How much do the electrons of U⁶¹⁺ repel?

U⁶¹⁺ (gallium-like uranium) has 31 electrons and a fixed nucleus, with H = Σᵢ(−½∇ᵢ² − 92/rᵢ) + W (continuum, nonrelativistic, atomic units), where W sums 1/rᵢⱼ over 465 pairs. Bound ⟨W⟩ and ⟨Σ1/rᵢ⟩ in an exact ground state, of energy E.

Bounds are rounded outwards (lower ones down, upper ones up). The gap and percentages come from the printed numbers.

The Hartree–Fock determinant [Ar] 3d¹⁰ 4s² 4p ²P° gives E ≤ −22551. So for any number t, a lower bound L on H + tW gives, in the ground state, t⟨W⟩ ≥ L − E ≥ L + 22551. Smearing the 31 electrons to Gaussians of width s lowers their repulsion, and their difference from a screening charge (charges q shaped like exp(−r²/a²)) has a positive Coulomb energy. Dropping that square gives Onsager's inequality W ≥ Σᵢu(rᵢ) − D, with u(r) = maxₛ[Σq erf(r/√(a² + s²))/r − 1/(√(2π)s)] and D = ΣΣqq′/√(π(a² + a′²)). That leaves independent electrons, whose lowest levels we add up. At t = 0, (q, a) = (1.6, 0.016), (5.9, 0.044), (17.6, 0.12), (5.6, 0.24) gives D ≤ 3477.40 (the unrounded sum of self-energies near 63.8, 316, 1030, 52.1 and cross terms near 228, 262, 42.0, 917, 153, 414). At a few radii, with one term for each Gaussian and the smeared electron's self-energy last, adding the terms as rounded:

r | best s | u(r) | screened charge 92 − ru
0.01 | 0.012 | 83 + 144 + 164 + 26 − 33 = 384 | 88.2
0.02 | 0.014 | 65 + 136 + 163 + 26 − 28 = 362 | 84.8
0.05 | 0.023 | 31.6 + 99.8 + 153.9 + 25.8 − 17.3 = 293.8 | 77.3
0.1 | 0.038 | 16.0 + 58.1 + 130.0 + 24.6 − 10.5 = 218.2 | 70.2
0.2 | 0.070 | 8.0 + 29.5 + 84.3 + 20.8 − 5.7 = 136.9 | 64.6
0.5 | 0.21 | 3.20 + 11.79 + 35.08 + 10.90 − 1.90 = 59.07 | 62.5

Lower bounds on the filled levels of −½∇² − 92/r + u are 1s² −3862.88, 2s² −788.10, 2p⁶ −769.57, 3s² −293.55, 3p⁶ −284.69, 3d¹⁰ −268.22, 4s² −150.26, 4p −146.19, so E ≥ −19343.53 − 3477.40 ≥ −22821. That gap, 270 or 1.2% of the upper bound's size, gets divided by t, so t can't be small, while a large t distorts the atom.

The ground state's kinetic energy is |E| (virial theorem), so rescaling it gives the sharper 2|E| − t⟨W⟩ ≤ 2√(|E||L|). As |E| − √(|E||L|) grows with |E| here, 22551 may stand for |E|. The table shows both versions.

t | L | ⟨W⟩, plain | ⟨W⟩, rescaled
−1 | −26186 | ≤ 3635 | ≤ 3500
−0.95 | −26008 | ≤ 3639 | ≤ 3510
−0.7 | −25132 | ≤ 3688 | ≤ 3588
−0.5 | −24450 | ≤ 3798 | ≤ 3722
−0.2 | −23460 | ≤ 4545 | ≤ 4501
0.2 | −22201 | ≥ 1750 | ≥ 1756
0.5 | −21303 | ≥ 2496 | ≥ 2531
0.7 | −20728 | ≥ 2604 | ≥ 2659
1 | −19901 | ≥ 2650 | ≥ 2732
1.5 | −18619 | ≥ 2621 | ≥ 2746
2 | −17471 | ≥ 2540 | ≥ 2701

At t = −1, the repulsion is gone, and L = −92²(2/2 + 8/8 + 18/18 + 3/32). Hence ⟨W⟩ ≤ 2(22551 − √(22551 × 26186))/(−1) ≤ 3500.

At t = 1.5, with u and D multiplied by 2.5, (q, a) = (1.8, 0.017), (6.5, 0.051), (16.5, 0.16), (5.9, 0.37) gives 2.5D ≤ 6795.27 (the unrounded sum of self-energies near 190, 826, 1697, 93.8 and cross terms near 614, 521, 80.9, 1802, 290, 681) and, per electron, the lower bounds 1s² −3442.13, 2s² −484.54, 2p⁶ −447.07, 3s² −94.74, 3p⁶ −80.39, 3d¹⁰ −53.52, 4s² −28.26, 4p −24.02, so H + tW ≥ −11823.32 − 6795.27 ≥ −18619. Hence ⟨W⟩ ≥ 2(22551 − √(22551 × 18619))/1.5 ≥ 2746.

So 2746 ≤ ⟨W⟩ ≤ 3500, around the determinant's 3384. The width is 22% of that value and 2.8 times the energy gap, and rescaling removed 23% of the plain interval. The virial theorem also gives 92⟨Σ1/rᵢ⟩ = ⟨W⟩ + 2|E|, so ⟨Σ1/rᵢ⟩ is between (2746 + 45102)/92 ≥ 520.0 and (3500 + 45642)/92 ≤ 534.2. The determinant has 2 × 91.45 + 2 × 21.76 + 6 × 21.78 + 2 × 8.79 + 6 × 8.72 + 10 × 8.65 + 2 × 4.54 + 1 × 4.49 ≈ 527.1, subshell by subshell. The ratio of repulsion to nuclear attraction, ⟨W⟩/(⟨W⟩ + 2|E|), lies between 0.056 and 0.073.